Cutting a 12-site piece of the triangular lattice into fragments: lower bounds in the attractive Hubbard model

The sites, with one orbital each, lie on a triangular grid:

 1   2           3   4
   5   6   7       8
         9  10  11
              12

The 17 nearest-neighbour bonds are 1–2, 3–4, 5–6–7, 9–10–11–12, 1–5, 2–5, 2–6, 3–8, 4–8, 6–9, 7–9, 7–10, 8–11 and 10–12. The Hamiltonian is H = −Σ tᵢⱼhᵢⱼ + U Σ nᵢ↑nᵢ↓, where hᵢⱼ = Σσ (c†ᵢσ cⱼσ + h.c.) hops along a bond. The hopping tᵢⱼ is 0.5 on 3–8 and 4–8, and 1 on the other bonds, with U = −6.

We bound E₀, the lowest energy of this finite lattice model with 14 electrons, using interacting pieces of at most six sites.

Bounds are rounded outwards (lower ones down, upper ones up, after a tiny safety margin that can shift even round values). Gaps and percentages come from the printed numbers.

From above, the best determinant found gives −45.855 and a Lanczos vector of spin 0 over 627,264 determinants gives E₀ ≤ −47.369, with a hopping energy of −9.59. For a lower bound, put xᵢ = nᵢ − 1 and qᵢ = xᵢ²/2. Since Σxᵢ = 2, the on-site terms equal −6Σqᵢ − 6, and any multiple μ(Σxᵢ − 2) can be subtracted. If H is cut into pieces, E₀ is at least the sum of their lowest eigenvalues, each taken over all electron numbers N and spins S (Anderson's bound).

Start with the bonds. Each term is shared equally among those of the 17 pieces that contain it. Here μ = 1.2, which leaves a constant of −3.6. Like pieces share a row.

piece | how many | N, S | energy ≥
−h₁₂ − 3q₁ − 2q₂ − 0.6x₁ − 0.4x₂ | 3 | 2, 0 | −3.636
−h₂₅ − 2(q₂ + q₅) − 0.4(x₂ + x₅) | 3 | 2, 0 | −3.237
−h₂₆ − 2q₂ − 1.5q₆ − 0.4x₂ − 0.3x₆ | 7 | 2, 0 | −3.064
−h₃₄ − 3(q₃ + q₄) − 0.6(x₃ + x₄) | 1 | 4, 0 | −4.201
−0.5h₃₈ − 3q₃ − 2q₈ − 0.6x₃ − 0.4x₈ | 2 | 4, 0 | −3.501
−h₁₀,₁₂ − 1.5q₁₀ − 3q₁₂ − 0.3x₁₀ − 0.6x₁₂ | 1 | 2, 0 | −3.475

So E₀ ≥ −3.6 − 3×3.636 − 3×3.237 − 7×3.064 − 4.201 − 2×3.501 − 3.475 = −60.345. The pieces' ground states disagree: ⟨q₈⟩ is 0.362 in {8, 11} but 0.500 in {4, 8} (the symmetry-averaged trial state has 0.465). Moving a little of a term to the piece where it contributes the higher energy raises the sum.

The next table tunes the shares, then adds a free-electron piece that spans the whole graph (its minimum is −Σ|one-electron levels|), and then lets overlapping pieces trade terms Sᵢ·Sⱼ, xᵢxⱼ and longer hops that cancel in the sum. Each entry has its own tuned μ. A piece that lies inside a larger one is dropped.

pieces | how many | sites in each | equal | tuned | free piece | trades | gap/hopping energy | seconds
bonds | 17 | 2 | −60.148 | −59.103 | −53.179 | −53.179 | 61% | 1.7
stars (a site and its neighbours) | 6 | 4–5 | −49.158 | −48.085 | −48.085 | −47.927 | 5.8% | 3.6
connected triples | 22 | 3 | −54.190 | −50.134 | −49.973 | −49.879 | 26% | 3.9
connected sets of four | 30 | 4 | −53.439 | −48.360 | −48.360 | −48.238 | 9.1% | 8.9
bonds with all their neighbours | 5 | 6 | −48.358 | −47.577 | −47.577 | −47.531 | 1.7% | 28

For the bonds with all their neighbours, the three steps remove 79%, 0% and 5% of the equal shares' gap.

Here is a whole certificate on the bonds with all their neighbours, with the shares from the column “tuned” rounded. Here μ = 0.32, which leaves a constant of −5.36. A piece's slack is its mean in the trial state less its bound.

piece | copies | N, S | energy ≥ | slack
−(h₁₂ + h₁₅) − 0.99h₂₅ − 0.97(h₂₆ + h₅₆) − 0.43(h₆₇ + h₆₉) − 0.01h₇₉ − 6q₁ − 5.96(q₂ + q₅) − 5.9q₆ − 0.32(x₁ + x₂ + x₅) − 0.22x₆ − 0.01(x₇ + x₉) | 1 | tie, 6 to 8 electrons | −14.058 | 0.054
−0.01h₂₅ − 0.03(h₂₆ + h₅₆ + h₇,₁₀ + h₉,₁₀) − 0.05(h₆₇ + h₆₉ + h₇₉) − 0.04(q₂ + q₅) − 0.34q₆ − 0.3(q₇ + q₉) + 0.01q₁₀ − 0.02(x₆ + x₇ + x₉) | 1 | 4, 0 | −0.621 | 0.016
−(h₃₄ + h₈,₁₁) − 0.5(h₃₈ + h₄₈) − 0.49h₁₀,₁₁ − 0.24h₁₀,₁₂ − 0.65h₁₁,₁₂ − 6(q₃ + q₄) − 5.99q₈ + 0.15q₁₀ − 5.6q₁₁ − 2.83q₁₂ − 0.32(x₃ + x₄ + x₈) − 0.07x₁₀ − 0.23x₁₁ − 0.15x₁₂ | 1 | 9, 1/2 | −14.993 | 0.037
−0.52(h₆₇ + h₆₉) − 0.94h₇₉ − 0.97(h₇,₁₀ + h₉,₁₀) − 0.51h₁₀,₁₁ − 0.76h₁₀,₁₂ − 0.35h₁₁,₁₂ + 0.24q₆ − 5.7(q₇ + q₉) − 6.15q₁₀ − 0.38q₁₁ − 3.16q₁₂ − 0.08x₆ − 0.29(x₇ + x₉) − 0.25x₁₀ − 0.09x₁₁ − 0.17x₁₂ | 1 | 6, 0 | −12.536 | 0.113
−0.01(q₈ + q₁₀ + q₁₂) − 0.02q₁₁ | 1 | tie, 0 to 8 electrons | −0.026 | 0.004

So E₀ ≥ −5.36 − 14.058 − 0.621 − 14.993 − 12.536 − 0.026 = −47.594. The slacks add up to 0.224, which is this certificate's gap up to rounding, and 50% of that lies in the piece on {6, 7, 9, 10, 11, 12}. The best entry in the table of all the cuts gives −47.531 ≤ E₀ ≤ −47.369.